Choosing N-representability conditions beyond P, Q and G: the valence electrons of CCl at 1.85 Å

CCl, with its nuclei 1.85 Å apart along z. We keep 11 electrons in 8 atom-centred combinations of ROHF/cc-pVDZ orbitals of the doublet, and freeze the other 12. They are 1 = s(Cl), 2 = s(C), 3 = px(Cl), 4 = py(Cl), 5 = sp(C→Cl), 6 = sp(Cl→C), 7 = px(C), 8 = py(C).

H = Σ h_pq E_pq + ½ Σ (pq|rs)(E_pq E_rs − δ_qr E_ps), where E_pq = a_p†a_q + b_p†b_q, and a and b annihilate up and down electrons. Our bounds are for this finite model, defined by these rounded integrals, with h_pq = h_qp, (pq|rs) = (qp|rs) = (rs|pq) and all others zero. Repulsion integrals under 5 were replaced by their mean field. All energies are in millihartree.
h11 = −4886, h22 = −3944, h33 = −4415, h44 = −4419, h55 = −4283, h66 = −4852, h77 = −3837, h88 = −3848, h12 = 33, h15 = −48, h16 = −392, h25 = −416, h26 = −20, h37 = −58, h48 = −36, h56 = −354
(11|11) = 620, (11|22) = 214, (11|33) = 525, (11|44) = 521, (11|55) = 271, (11|66) = 508, (11|77) = 233, (11|88) = 232, (22|22) = 611, (22|33) = 235, (22|44) = 237, (22|55) = 559, (22|66) = 287, (22|77) = 562, (22|88) = 572, (33|33) = 533, (33|44) = 472, (33|55) = 299, (33|66) = 504, (33|77) = 260, (33|88) = 254, (44|44) = 531, (44|55) = 303, (44|66) = 506, (44|77) = 258, (44|88) = 261, (55|55) = 713, (55|66) = 398, (55|77) = 573, (55|88) = 581, (66|66) = 646, (66|77) = 317, (66|88) = 316, (77|77) = 598, (77|88) = 545, (88|88) = 616
(13|13) = 105, (14|14) = 103, (15|15) = 5, (16|16) = 68, (25|25) = 81, (26|26) = 5, (27|27) = 110, (28|28) = 112, (34|34) = 30, (36|36) = 44, (46|46) = 46, (56|56) = 15, (57|57) = 44, (58|58) = 43, (78|78) = 31
(11|12) = 5, (11|15) = 19, (11|16) = −37, (11|25) = 35, (11|26) = −26, (11|37) = −7, (11|48) = −7, (11|56) = −5, (22|12) = −8, (22|15) = −27, (22|16) = 33, (22|25) = −39, (22|26) = 23, (22|37) = −5, (22|48) = −12, (22|56) = −11, (33|15) = 6, (33|16) = 24, (33|25) = 39, (33|26) = −20, (33|56) = 9, (44|15) = 6, (44|16) = 27, (44|25) = 39, (44|26) = −20, (44|56) = 10, (55|12) = −15, (55|15) = −35, (55|16) = 52, (55|25) = 63, (55|26) = 13, (55|37) = 5, (55|56) = 17, (66|12) = −8, (66|16) = 68, (66|25) = 57, (66|26) = −21, (66|37) = 9, (66|56) = 32, (77|12) = −12, (77|15) = −27, (77|16) = 38, (77|25) = 22, (77|26) = 13, (77|48) = −7, (88|12) = −12, (88|15) = −28, (88|16) = 39, (88|25) = 20, (88|26) = 14, (88|48) = −8
(12|16) = −9, (12|25) = −6, (13|17) = −6, (13|27) = 9, (13|36) = 30, (13|57) = 8, (13|67) = 8, (14|18) = −6, (14|28) = 9, (14|46) = 33, (14|58) = 8, (14|68) = 5, (15|16) = −12, (16|25) = 8, (16|37) = 7, (16|56) = 15, (17|27) = −5, (18|28) = −5, (24|28) = −6, (25|26) = −11, (25|37) = 6, (25|48) = 6, (25|56) = 17, (27|35) = 6, (27|36) = 10, (27|57) = 30, (28|45) = 7, (28|46) = 10, (28|58) = 29, (36|57) = 10, (36|67) = 6, (46|58) = 10

How cheaply can we bound the energy E of the lowest doublet to within 1? The variational 2-RDM (two-electron reduced density matrix) lower bound, or bootstrap, is a semidefinite program. Its unknowns are the one- and two-body moments (expectation values), and it minimizes ⟨H⟩ under conditions that the true state meets. The moments that it finds, the minimizer, need not be those of any state. They can be taken real, and averaged over spin rotations and the changes of orbitals' signs that leave H unchanged. For an open shell, averaging over rotations makes the program smaller but the bound weaker. We start with the sum rules ⟨N⟩ = 11, ⟨E_pq N⟩ = 11⟨E_pq⟩ and ⟨S²⟩ = ¾, and with ⟨O†O⟩ ≥ 0 for every O that removes two electrons (the P condition), adds two (Q) or moves one (G). At each step we try further conditions, going on to larger ones, up to a limit, if none gains much. We shortlist them by their results, and from that list keep the cheapest that meets the target, or else the cheapest that gains at least two thirds as much as the best.

For orbital 1, say, α1 = a1†a1, β1 = b1†b1, α1′ = 1 − α1, n1 = E11, m1 = 2 − n1, q1 = n1 − 1, S1 is its spin, and z1 and s1 project on zero and single occupation. A configuration lists the number of electrons in each orbital. The upper bound comes from a trial state, here the lowest doublet eigenvector, at −28226.77. Its main configurations, with their weights rounded down, are 22221110 43.3%, 22220210 21.0%, 22210211 10.0%, 22222010 8.3%, 22211111 7.3%, 22120220 2.7%. Numbers are computed in floating point unless they are called proved. Proved bounds are rounded outwards. Unproved energies and gains can be off by 1 in their last digit, as we round them so that they add up. Working uses the printed numbers, an expectation value given without working uses the unrounded moments, and a 0 may be a small number rounded.

Step 1. P, Q and G give −28239.65, which leaves a gap of 12.88. We show a few of the moments, rounded, in units of 10⁻³. We mostly pick ones that differ a lot from the trial state's, or that a test below depends on.
moment | meaning | trial state | minimizer
z2 | s(C) empty | 23 | 37
S2·S7 | spin correlation of s(C) and px(C) | −1 | 9
S4·S7 | spin correlation of py(Cl) and px(C) | −19 | −50
S6·S7 | spin correlation of sp(Cl→C) and px(C) | −27 | −75
S7·S8 | spin correlation of px(C) and py(C) | 17 | 55
E52 | an electron from s(C) to sp(C→Cl) | 28 | 24
E82² | a pair from s(C) to py(C) | −255 | −291
Against the trial state, the minimizer changes the terms of H that move no electrons by −3.7. Among the others, it saves most on moving an electron from s(C) to sp(C→Cl) (−5.1), then a pair from s(C) to py(C) (−4.0), then a pair from s(C) to sp(C→Cl) (−2.9).

Erdahl's T1 condition is ⟨O†O + OO†⟩ ≥ 0 for any sum O of products of three annihilators. The three-body terms cancel. T2 is like T1, but for products of a creator followed by two annihilators. The negative eigenvalues of the whole T1 matrix, over spin orbitals, add up to −262 in those units, with most weight on products of the orbitals 278 (15%), 258 (7%), 567 (7%) and 288 (6%). Those of T2 add up to −1066, led by 2†27 (4%), 2†56 (3%), 6†28 (3%) and 2†25 (3%).

To find the numbered tests, we scan thousands of simple inequalities at the minimizer, and pick a few that it breaks, favouring short ones with a large estimated gain.

(1) This tests the amplitude for moving an electron from s(C) to sp(C→Cl) with the T2 operators u = b2†a2b7, v = b2†b5a7 and w = b5†a2b7, writing (u,v) for ⟨u†v + vu†⟩.
(u,u) = ⟨α2β2′β7 + α2′β2β7′⟩ = ⟨α2′ − α2′β2′ − α2′β7 + β2′β7⟩ = 40 − 37 − 24 + 18 = −3, which is already impossible
(v,v) = ⟨β2′β5α7 + β2β5′α7′⟩ = ⟨1 − β2′ − β5 − α7 + β2′β5 + β2′α7 + β5α7⟩ = 1000 − 40 − 375 − 515 + 22 + 24 + 172 = 288
(w,w) = ⟨α2β5′β7 + α2′β5β7′⟩ = ⟨β7 + α2′β5 − α2′β7 − β5β7⟩ = 515 + 22 − 24 − 210 = 303
(u,v) = ⟨−a7†b5†b7a2⟩ = 27
(u,w) = ⟨b5†b2α2′ − b5†b2β7⟩ = 0 − 21 = −21
(v,w) = 0
For O = 12u − v + w, (O,O) = 144(−3) + 288 + 303 − 24(27) + 24(−21) − 2(0) = −993, which is impossible. The trial state gives 496. Mixing in 993/1489 ≈ 67% of the trial state would repair it, so alone it can close at most that much of the gap.

(2) W = S2·S4 − 2 S2·S7 vanishes unless s(C) has an unpaired electron. If only orbital 4 has one too, W ≥ −¾, and if only 7 has, W ≥ −½. If both have, W is −¼ in the quartet and ¼ ± ½√7 in the doublets. So, rounding down, W ≥ −(9/8) s2.
⟨(9/8) s2 + S2·S4 − 2 S2·S7⟩ = (9/8)(6) + (−5) − 2(9) = −16.25, which is impossible. The trial state gives 8. So alone it can close at most 16.25/24.25 ≈ 67% of the gap.

Braces limit O to some orbitals. Three sets in braces give the orbitals for each of O's three factors. Doublet or quartet limits O to that spin. We can ask that a few orbitals have a positive reduced density matrix, with only the electron numbers and spins that the other orbitals can complete. Its higher moments are new unknowns, shared with any other condition on those orbitals.
A condition's cost is its number of Lagrange multipliers: one for an equation or inequality, and r(r + 1)/2 for each spin block with r rows, which makes 6304 for P, Q and G. Its least eigenvalue is that of its matrix at the current minimizer, in the moments' units, with a row for each distinct product of operators. Its gain is the rise in the bound when we add it and solve again. A density matrix has a row for each allowed state. Higher moments are chosen to make the least eigenvalue as large as possible, even where kept conditions share them.
To search for good orbitals for a type of condition, we estimate the gains of many choices, solve with up to three of the most promising, and list the best. Other candidates may just take the orbitals of a numbered test. In all we solve with 13 conditions, and list 9.
condition | cost | least eigenvalue | gain
(2) alone | 1 | – | 0.24
(1) alone | 1 | – | 0.76
(1) with any coefficients | 6 | −7.2 | 0.79
density matrix of {2,4,7} | 104 | −0.96 | 0.24
quartet T1 on {1,2,5,6,7,8} | 210 | −3.1 | 0.14
quartet T2 on {2,4,5,6}†{2,6,8}{5,6,8} | 300 | −6.7 | 1.79
density matrices of {1,2,7}, {2,5,6}, {2,5,7} and {2,6,7} | 416 | −1.9 | 4.68
T2 on {2,5,7} | 423 | −20 | 1.65
density matrix of {2,5,6,7} | 847 | −0.56 | 6.60
We keep the density matrices of {1,2,7}, {2,5,6}, {2,5,7} and {2,6,7}, and the gap falls to 8.20.

Step 2. The unit is now 10⁻⁴.
moment | meaning | trial state | minimizer
m2q5 | holes in s(C) times excess electrons in sp(C→Cl) | −12 | 75
S4·S7 | spin correlation of py(Cl) and px(C) | −194 | −563
S5·S7 | spin correlation of sp(C→Cl) and px(C) | 256 | 463
S7·S8 | spin correlation of px(C) and py(C) | 170 | 587
E52 | an electron from s(C) to sp(C→Cl) | 276 | 242

The negative eigenvalues of T1 add up to −1750, led by 278 (16%), 488 (10%), 277 (7%) and 288 (6%). Those of T2 add up to −6239, led by 2†48 (4%), 2†28 (3%), 5†57 (3%) and 5†56 (2%).

(3) This tests the spins and occupations of sp(C→Cl), sp(Cl→C) and px(C) with the T2 operators u = b5†a5a6, v = b1†a1a6 and w = b7†a6a7.
(u,u) = ⟨α5β5′α6 + α5′β5α6′⟩ = ⟨β5 − α5β5 + α5α6 − β5α6⟩ = 3758 − 1020 + 89 − 2811 = 16
(v,v) = ⟨α1β1′α6 + α1′β1α6′⟩ = ⟨α1′ − α1′β1′ − α1′α6 + β1′α6⟩ = 25 − 7 − 25 + 20 = 13
(w,w) = ⟨α6α7β7′ + α6′α7′β7⟩ = ⟨β7 + α6α7 − α6β7 − α7β7⟩ = 5061 + 3053 − 3417 − 456 = 4241
(u,v) = ⟨−a1†b5†b1a5⟩ = −12
(u,w) = ⟨a5†b7†b5a7⟩ = −309
(v,w) = ⟨a1†b7†b1a7⟩ = 11
For O = 14u + 7v + w, (O,O) = 196(16) + 49(13) + 4241 + 196(−12) + 28(−309) + 14(11) = −2836, which is impossible. The trial state gives 5950.

(4) This tests the amplitude for moving an electron from py(Cl) to py(C) with the T1 operators u = a2a7b8, v = a2b7a8 and w = a2b4a7.
(u,u) = ⟨α2α7β8 + α2′α7′β8′⟩ = ⟨α2′ − α2′α7 − α2′β8 + α7β8⟩ = 320 − 197 − 274 + 540 = 389
(v,v) = ⟨α2β7α8 + α2′β7′α8′⟩ = ⟨α2′ − α2′β7 − α2′α8 + β7α8⟩ = 320 − 182 − 261 + 540 = 417
(w,w) = ⟨α2β4α7 + α2′β4′α7′⟩ = ⟨α7 + α2′β4′ − α2′α7 − β4′α7⟩ = 5061 + 78 − 197 − 329 = 4613
(u,v) = ⟨−a7†b8†b7a8⟩ = 391
(u,w) = ⟨b8†b4α2′ − b8†b4α7⟩ = −13 − 1173 = −1186
(v,w) = ⟨a8†b7†b4a7⟩ = −361
For O = 4u − 2v + w, (O,O) = 16(389) + 4(417) + 4613 − 16(391) + 8(−1186) − 4(−361) = −1795, which is impossible. The trial state gives 1974.

(5) X = α5 + α6 − α1′ − α2′ takes integer values, so X(X − 1) ≥ 0.
⟨½X(X − 1)⟩ = ⟨α1′ + α2′ + α1′α2′ − α1′α5 − α1′α6 − α2′α5 − α2′α6 + α5α6⟩ = 25 + 320 + 5 − 24 − 25 − 184 − 226 + 89 = −20, which is impossible. The trial state gives 14.3. So alone it can close at most 20/34.3 ≈ 58% of the gap.

We solve with 15 conditions, and list 11.
condition | cost | least eigenvalue | gain
(5) alone | 1 | – | 0.25
T2 on {1,5,7}†{6}{1,5,7} | 216 | −12 | 0.06
T1 on {2,4,7,8} | 220 | −123 | 0.56
density matrices of {2,4,8}, {2,5,8}, {2,6,8} and {5,6,7} | 416 | −6.5 | 1.36
density matrices of all pairs | 420 | −3.8 | 0.02
T2 on {5,6,7} | 423 | −25 | 0.09
quartet T1 on {1,2,3,5,6,7,8} | 630 | −16 | 0.21
density matrix of {1,2,5,6} | 847 | −0.45 | 0.56
density matrix of {1,5,6,7} | 847 | −0.93 | 0.69
density matrix of {2,5,6,7} | 847 | −1.8 | 1.92
T1 on {4,8}{2,3,5,8}{2,4,5,7} | 1126 | −150 | 0.76
We keep the density matrices of {2,4,8}, {2,5,8}, {2,6,8} and {5,6,7}, and the gap falls to 6.84.

Step 3.
moment | meaning | trial state | minimizer
n8 | electrons in py(C) | 2391 | 3155
q7 | excess electrons in px(C) | 583 | 84
S7·S8 | spin correlation of px(C) and py(C) | 170 | 497
E52 | an electron from s(C) to sp(C→Cl) | 276 | 252
E73 | an electron from px(Cl) to px(C) | 2210 | 2351

The negative eigenvalues of T1 add up to −1277, led by 278 (19%), 258 (7%), 677 (7%) and 478 (6%). Those of T2 add up to −4246, led by 5†77 (4%), 2†27 (3%), 7†56 (3%) and 5†78 (2%).

We solve with 24 conditions, and list 12. From a long list like this one we also drop some at random, but never the best of all.
condition | cost | least eigenvalue | gain
density matrix of {4,7,8} | 104 | −4.6 | 0.33
density matrices of {1,2,3}, {1,2,4}, {1,2,5} and {4,7,8} | 416 | −4.6 | 0.39
T2 on {4,7,8} | 423 | −3.1 | 0.00
quartet T1 on {1,2,4,5,6,7,8} | 630 | −13 | 0.13
density matrix of {2,5,6,7} | 847 | −1.5 | 1.45
quartet T2 on {1,2,5,6,7}†{2,5,6,7}{3,5,6,7} | 1275 | −21 | 0.26
quartet T1 | 1596 | −13 | 0.13
T2 on {2,5,6,7} | 2380 | −56 | 0.53
quartet T2 on {1,2,3,4,5,6,7,8}†{2,5,6,8}{4,5,6,8} | 3240 | −25 | 0.30
T1 on {2,3,4,5,6,7,8} | 6958 | −137 | 1.14
all of T1 | 15792 | −138 | 1.68
T2 on {2,4,5,6,7}†{2,3,5,6,7,8}{2,3,5,6,7,8} | 19140 | −124 | 1.43
We keep the density matrix of {2,5,6,7}, and the gap falls to 5.39.

Step 4.
moment | meaning | trial state | minimizer
q7 | excess electrons in px(C) | 583 | −49
S3·S7 | spin correlation of px(Cl) and px(C) | 0 | −227
S7·S8 | spin correlation of px(C) and py(C) | 170 | 487
E52 | an electron from s(C) to sp(C→Cl) | 276 | 285
E73 | an electron from px(Cl) to px(C) | 2210 | 2436
Against the trial state, the minimizer changes the terms of H that move no electrons by −0.3. Among the others, it saves most on moving an electron from px(Cl) to px(C) (−3.1), then an electron from s(C) to sp(C→Cl) (−2.2), then a pair from s(C) to px(C) (−1.7).

The negative eigenvalues of T1 add up to −1146, led by 278 (20%), 677 (7%), 258 (7%) and 478 (6%). Those of T2 add up to −3553, led by 5†77 (4%), 2†28 (3%), 2†27 (2%) and 2†25 (2%).

We solve with 6 conditions, and list 5.
condition | cost | least eigenvalue | gain
density matrices of all pairs | 420 | 0.06 | 0.00
density matrix of {3,5,6,7} | 847 | −1.9 | 0.44
quartet T1 | 1596 | −7.5 | 0.02
T2 on {2,4,5,6,8} | 9150 | −36 | 0.55
all of T1 | 15792 | −134 | 1.52
We keep all of T1, and the gap falls to 3.87.

Step 5.
moment | meaning | trial state | minimizer
n8 | electrons in py(C) | 2391 | 3156
q7 | excess electrons in px(C) | 583 | −14
S3·S7 | spin correlation of px(Cl) and px(C) | 0 | −179
E73 | an electron from px(Cl) to px(C) | 2210 | 2450
E72² | a pair from s(C) to px(C) | 8 | −151

The whole T1 matrix has hardly any negative part. The negative eigenvalues of T2 add up to −1308, led by 2†27 (4%), 2†25 (3%), 2†28 (3%) and 2†35 (3%).

condition | cost | least eigenvalue | gain
quartet T1 | 1596 | 7.0 | 0.00
T2 on {2,3,5,6,7} | 9150 | −27 | 0.18
quartet T2 | 25200 | −19 | 0.62
T2 on {1,2,4,5,6,7}†{2,3,4,6,7,8}{2,3,4,5,6,7,8} | 49617 | −32 | 0.67
We keep quartet T2, and the gap falls to 3.25.

In one more step we solve with 3 conditions, but the one that we would keep narrows the gap by only 5%. We stop without it.

T2′ extends T2 by letting each of its two squares add its own single annihilators, on any of the same orbitals, to O.
These five additions cost 42671, and fall short of the target. Leaving out each addition in turn would lose 0.00, 0.27, 0.95, 0.70 and 0.62. For comparison, P, Q and G would leave 8.30 with all of T1 at a cost of 15792, or 0.84 with all of T2′ at a cost of 164856.

For the member of the multiplet with Sz = S, which S₊ annihilates, instead of the average over rotations, P, Q and G alone would cost 18200 and leave an energy gap of 5.40.

For the conditions that we kept, the Lagrange multipliers write H as a constant plus terms with nonnegative expectation values (a sum-of-squares certificate, too long to print). Rounding them and the trial state, checking in exact arithmetic and rounding the result outwards proves −28230.03 ≤ E ≤ −28226.76.
Evaluating the certificate in the trial state shows where the remaining gap is, rounded so as to add up: 0.63 in Q, 0.74 in G, 0.01 in the density matrices of {1,2,7}, {2,5,6}, {2,5,7} and {2,6,7}, 0.11 in the density matrices of {2,4,8}, {2,5,8}, {2,6,8} and {5,6,7}, 0.25 in the density matrix of {2,5,6,7}, 0.55 in all of T1 and 0.96 in quartet T2. The other condition has under 0.01.